Free energy of a mixed-spin Heisenberg cluster of seven sites

Quantum spins a, b, d, e, f, g of size 1 and c of size 1/2 have H = ΣJ S·S′ = a·d + a·e + b·c + c·d + c·e + c·f + c·g + f·g. With ħ and Boltzmann's constant 1, bound F = −T ln Z at T = 1.

Bounds are rounded outwards (lower ones down, upper ones up), and the gaps between them come from the printed numbers.

There are 3⁶ × 2 = 1458 states. With X = S(S + 1) = 2 and 3/4, the means mₙ of Hⁿ over them are m₁ = 0, m₂ = ΣJ²XX′/3 = (3×2² + 5×(3/4)×2)/3 = 13/2 and, with one triangle, cfg, m₃ = (2/3)ΣΠ(JX) − ΣJ³XX′/6 = (2/3)(3) − (39/2)/6 = −5/4. Exact integer traces give the next ones as 7855/72, −11905/144, 83255/32, −2434873/576.

Adding angular momenta, a·(d + e) ≥ −3, c·(b + d + e) ≥ −2 and (c·f + c·g + f·g) ≥ −2, so H ≥ −7. Parallel spins give the ceiling 11/2.

Z/1458 is the mean over the spectrum of φ(x) = exp(−x), whose derivatives alternate in sign. A Gauss, Radau or Lobatto rule replaces the spectrum by a few weighted nodes with the same first K moments. It fixes none, one or both of those two ends as nodes, and the others are the roots of an orthogonal polynomial. By Hermite's remainder it overestimates Z if it has a node at −7, and otherwise underestimates it.
K = 2: Radau gives (13/111) φ(−7) + (98/111) φ(13/14) ≈ 128.4 + 0.3, so F ≥ −12.143.
   Radau gives (121/147) φ(−13/11) + (26/147) φ(11/2) ≈ 2.684 + 0.001, so F ≤ −8.272.
K = 3: Lobatto gives (129/2155) φ(−7) + 0.8242 φ(−17/64) + (214/1845) φ(11/2) ≈ 65.65 + 1.07 + 0.0005, so F ≥ −11.486.
   Gauss, from the roots of 26x² + 5x − 169, gives 0.48116 φ(−2.6475) + 0.5188 φ(2.455) ≈ 6.793 + 0.045, so F ≤ −9.207.
K = 4: Radau, from the roots of 9630x² − 14933x − 47009, gives 0.029441 φ(−7) + 0.6020 φ(−1.566) + 0.3686 φ(3.117) ≈ 32.29 + 2.88 + 0.02, so F ≥ −10.846.
   Radau, from the roots of 11610x² + 28609x − 44293, gives 0.297535 φ(−3.54144) + 0.6353 φ(1.077) + 0.06714 φ(11/2) ≈ 10.270 + 0.216 + 0.0003, so F ≤ −9.634.
K = 5: Lobatto, from the roots of x² + 0.6472x − 4.298, gives 0.0182333 φ(−7) + 0.4290 φ(−2.422) + 0.5030 φ(1.775) + 0.04980 φ(11/2) ≈ 20.00 + 4.83 + 0.09 + 0.0002, so F ≥ −10.501.
   Gauss, from the roots of x³ + 0.804247x² − 16.6295x − 3.97761, gives 0.164184 φ(−4.3877) + 0.609422 φ(−0.23727) + 0.226394 φ(3.8207) ≈ 13.21 + 0.77 + 0.005, so F ≤ −9.922.
K = 6: Radau, from the roots of x³ − 1.54216x² − 12.9910x + 7.47644, gives 0.01186 φ(−7) + 0.279363 φ(−3.21755) + 0.54723 φ(0.55227) + 0.1615 φ(4.207) ≈ 13.01 + 6.97 + 0.32 + 0.002, so F ≥ −10.296.
   Radau, from the roots of x³ + 3.643x² − 9.635x − 14.81, gives 0.09827 φ(−4.980) + 0.5110 φ(−1.181) + 0.3542 φ(2.518) + 0.03650 φ(11/2) ≈ 14.30 + 1.66 + 0.03 + 0.0001, so F ≤ −10.056.

Twenty traces took 1 s. Gaps are relative to −T ln 1458 − F, which is 2.88 at the last row's midpoint, and some odd K are skipped.
K | F ≥ | F ≤ | gap
6 | −10.296 | −10.056 | 8.3%
7 | −10.213 | −10.124 | 3.1%
8 | −10.180 | −10.149 | 1.1%
9 | −10.1686 | −10.1597 | 0.31%
10 | −10.1653 | −10.1628 | 0.087%
12 | −10.16414 | −10.16398 | 0.0056%
14 | −10.1640565 | −10.1640501 | 0.00022%
15 | −10.1640539 | −10.1640526 | 4.5×10⁻⁵%
For the lower bound at K = 6, the bond-by-bond floor −11 gives −11.105, and the floor −6.93 from a certified diagonalization gives −10.288.

The susceptibility has χT = tr M²e^(−H/T)/Z, with M = ΣSᶻ. The same rules bound that trace, on the spectrum weighted by M², and it is divided by the opposite bound on Z. The mean of M² over all states is ΣX/3 = 17/4, that of M²H is (2/9)ΣJXX′ = 13/3, and higher powers of H give 7099/216, 10807/144, 171251/288, 2797033/1728. With K = 12:
T | F ≥ | F ≤ | χT ≥ | χT ≤
4 | −29.954 | −29.953 | 3.333 | 3.334
2 | −16.162 | −16.161 | 2.721 | 2.722
1 | −10.165 | −10.163 | 2.081 | 2.083
1/2 | −8.03 | −8.00 | 1.60 | 1.76
1/4 | −7.40 | −7.25 | 0.75 | 3.00